Relaxation rate of a birth–death process with pairwise autocatalysis

A count n = 0, 1, 2, … rises by one at rate b(n) = 6 + n(n − 1) (inflow + pairwise autocatalysis) and falls by one at rate d(n) = 2n(n − 1) + 0.5 min(n, 2) (pairwise competition + service). Bound the generator's gap Δ, with no cut-off on n.

Bounds are rounded outwards (lower ones down, upper ones up), and the constant B in Hardy's inequality is rounded up. Percentages come from the printed bounds.

For any observable f, the differences f(n+1) − f(n) decay under a tridiagonal matrix whose row n is −d(n), a(n) = b(n) + d(n+1), −b(n+1). Constants drop out, so its lowest level is Δ. A positive trial vector with successive ratios v(n) gives Chen's Barta-type bound Δ ≥ inf κ(n), κ = a(n) − d(n)/v(n−1) − b(n+1)v(n).
With v = 1, κ = 2n for n ≥ 2, and runs 0.5, 2.5, 4, 6, 8, 10, …. Its least value is at n = 0, so Δ ≥ 1/2.

From π(n+1)/π(n) = b(n)/d(n+1), the equilibrium π runs 0.023, 0.274, 0.329, 0.202, 0.097, 0.043, 0.018, 0.0077, 0.0033, …, with median 2. Hardy's inequality gives Δ ≥ 1/(4B), where B is the largest product of a tail's probability and the resistance Σ1/(πb) between it and the median. From the unrounded π, the largest on each side are 0.297 × 0.608 for n ≤ 1 and 0.374 × 0.380 for n ≥ 3. So Δ ≥ 1/(4 × 0.181) ≥ 1.38.

To force κ ≥ x, take p(n) = b(n+1)v(n) from the pivots p(n) = a(n) − x − b(n)d(n)/p(n−1):
n | b | d | a | p at x = 4.6, rounded down | at 4.7, up
0 | 6 | 0 | 6.5 | 1.9 | 1.8
1 | 6 | 0.5 | 11 | 4.82 | 4.64
2 | 8 | 5 | 21 | 8.1 | 7.68
3 | 12 | 13 | 37 | 13.1 | 12
4 | 18 | 25 | 59 | 20 | 16.8
5 | 26 | 41 | 87 | 29.1 | 18.9
6 | 36 | 61 | 121 | 40.9 | 0.11
7 | 48 | 85 | 161 | 56.6 | −36934
8 | 62 | 113 | 207 | 78.6 | –
9 | 78 | 145 | 259 | – | –
As p(8) ≥ b(9), continue with v = 1. Then κ(9 + j) − 4.6 ≥ 2j + 13.4 ≥ 0, so Δ ≥ 4.6. The pivot −36934 shows that a finite block has a level at or below 4.7, so Δ ≤ 4.7.

The same two tests, with x optimized:
pivots kept | tail v | Δ ≥ | Δ ≤ | width over the best upper bound | seconds
3 | 1 | 3.19 | 5.49 | 50% | 0.02
5 | 1 | 4.30 | 4.92 | 13% | 0.02
8 | 1 | 4.594 | 4.656 | 1.3% | 0.03
10 | 1 | 4.6117 | 4.6249 | 0.29% | 0.03
13 | 1 | 4.61514 | 4.6165 | 0.029% | 0.03
15 | 1 | 4.61538 | 4.61567 | 0.0063% | 0.02
18 | 1 | 4.61543 | 4.61547 | <0.001% | 0.03

So 4.61543 ≤ Δ ≤ 4.61547, a width of under 0.001% of the upper bound. Hardy reaches 30% of that bound, and v = 1 reaches 11%. The test function n has ⟨b⟩/Var n ≈ 11.2/1.97, about 1.23 times that bound (uncertified).